Ground-state bootstrap of coupled anharmonic modes

On the whole of ℝ², with ħ = 1, H = ½(p_x² + p_y²) + V and
  V = x⁴ + 0.1y⁴ − 0.1x + 0.1x²y.
Bound the ground energy E₀ on both sides.

Bounds, including derived ones, are rounded outwards (lower ones down, upper ones up). Widths, growth factors and percentages come from the printed numbers, and keep two significant digits.

The partial derivatives of V are
  V_x = 4x³ + 0.2xy − 0.1
  V_y = 0.4y³ + 0.1x²
Stationarity, ⟨[H, O]⟩ = 0, gives
  O = xp_x: ⟨p_x²⟩ = 4⟨x⁴⟩ + 0.2⟨x²y⟩ − 0.1⟨x⟩
  O = yp_y: ⟨p_y²⟩ = 0.4⟨y⁴⟩ + 0.1⟨x²y⟩
  O = p_x: 4⟨x³⟩ + 0.2⟨xy⟩ − 0.1 = 0
  O = p_y: 0.4⟨y³⟩ + 0.1⟨x²⟩ = 0
So E₀ = ⟨ε⟩, with ε = 3x⁴ + 0.3y⁴ + 0.25x²y − 0.15x.

Every state has ⟨O†O⟩ ≥ 0, and the ground state also has ⟨O†[H, O]⟩ ≥ 0, as O cannot lower its energy. For O = ∂_x + W, with a polynomial W, these are ⟨P⟩ ≥ 0 and ⟨N⟩ ≥ 0, where
  P = xV_x + W² − W_x, N = ½V_xx − 2WV_x + 0.5|∇W|², and likewise in the other variables.

From below:
  O = ∂_x − 0.1 + 1.3x + 0.1x²: P₁ = 4.01x⁴ + 0.26x³ + 0.2x²y + 1.67x² − 0.56x − 1.29
  O = ∂_y + 0.6y + 0.2x²: P₂ = 0.04x⁴ + 0.4y⁴ + 0.34x²y + 0.36y² − 0.6
  ε − 0.5P₁ − 0.5P₂ = 0.975x⁴ + 0.1y⁴ − 0.13x³ − 0.02x²y − 0.835x² − 0.18y² + 0.13x + 0.945
This equals 0.62 + vᵀGv, where the positive pivots of G's Gaussian elimination show that it is a sum of squares:
  v = (y², xy, x², x, 1), G = [0.1, 0, −0.01, 0, −0.09; 0, 0.02, 0, −0.01, 0; −0.01, 0, 0.975, −0.065, −0.45; 0, −0.01, −0.065, 0.065, 0.065; −0.09, 0, −0.45, 0.065, 0.325], pivots ≈ 0.10, 0.020, 0.97, 0.056, 0.0065
Hence E₀ ≥ 0.62.

From above:
  O = ∂_x + 2.6x: N₃ = −20.8x⁴ − 1.04x²y + 6x² + 0.52x + 0.1y + 3.38
  O = ∂_y + 1.2y: N₄ = −0.96y⁴ − 0.24x²y + 0.6y² + 0.72
  −ε − 0.2N₃ − 0.4N₄ = 1.16x⁴ + 0.084y⁴ + 0.054x²y − 1.2x² − 0.24y² + 0.046x − 0.02y − 0.964
This equals −1.5 + vᵀGv:
  v = (y², x², y, x, 1), G = [0.084, 0, 0, 0, −0.123; 0, 1.16, 0.027, 0, −0.617; 0, 0.027, 0.006, 0, −0.01; 0, 0, 0, 0.034, 0.023; −0.123, −0.617, −0.01, 0.023, 0.536], pivots ≈ 0.084, 1.2, 0.0054, 0.034, 0.0086
Hence E₀ ≤ 1.5.

Give weight 1 to x and y and weight 2 to each momentum. Both conditions, for all O up to a total weight, and stationarity, for products of two such O, form a semidefinite program in the moments. Its least and greatest ⟨H⟩ bound E₀, and its duals are checked exactly. The width between the bounds is relative to the zero-point energy, E₀ − min V ≈ 0.999.

constraints | free moments | lower | upper | width | seconds
⟨V⟩ with position moments only | 14 | −0.0239 | none | — | 0.02
weight 2, without ⟨O†[H, O]⟩ ≥ 0 | 11 | 0.689 | none | — | 0.03
weight 2 (8 operators) | 17 | 0.689 | 1.439 | 0.75 | 0.04
weight 3 (16 operators) | 35 | 0.9725 | 1.010 | 0.038 | 0.1
weight 4 (30 operators) | 52 | 0.975543 | 0.97618 | 6.4×10⁻⁴ | 0.5
weight 5 (50 operators) | 85 | 0.975556347 | 0.97555724 | 8.9×10⁻⁷ | 3
weight 6 (80 operators) | 115 | 0.975556371 | 0.975556379 | 8.0×10⁻⁹ | 13

Trial states give E₀ ≤ 0.97574 (Hartree product) and E₀ ≤ 0.975556373 (44 oscillator states a variable). The bootstrap's upper bound passes the first at weight 5.

With constraints left out at weight 4, each bound's distance from the opposite end of the best interval, [0.975556371, 0.975556373], grows by the factor in brackets:

restriction | lower | upper
momenta appear in no product | 0.9684 (×540) | 1.434 (×740)
no O above weight 2 mixes variables | 0.975539 (×1.3) | 0.97644 (×1.4)
⟨O†O⟩ only without momenta | 0.676 (×22000) | 1.062 (×140)
⟨O†[H, O]⟩ ≥ 0 only to weight 3, stationarity kept | 0.9726 (×220) | 1.010 (×55)
⟨O†O⟩ only to weight 3 | 0.9726 (×220) | 0.988 (×20)

The same constraints bound other means. The further columns are uncertified.

mean of | certified at weight 4 | a loose optimum at weight 2, without ⟨O†[H, O]⟩ ≥ 0 | Hartree product state
x | [0.03309, 0.03362] | 0.021 | 0.033
y | [−0.04492, −0.04402] | −0.039 | −0.044
x² | [0.28776, 0.28863] | 0.40 | 0.29
y² | [0.6190, 0.6209] | 0.85 | 0.62
xy | [−0.00243, −0.00193] | −0.0024 | −0.0015
x⁴ | [0.22435, 0.22453] | 0.16 | 0.22
p_x² | [0.89084, 0.89146] | 0.63 | 0.89

The covariance of x and y is in [−0.00098, −0.00041], so they are anticorrelated. The variance of x is at least 0.286, so the dipole sum rule makes its polarizability at least 4 × 0.286² ≥ 0.327. A Gaussian with variances 0.28 and 0.59, centred at (0.03, −0.04), gives E₀ ≤ 0.9959, above the best upper bound by 2.0% of the zero-point energy.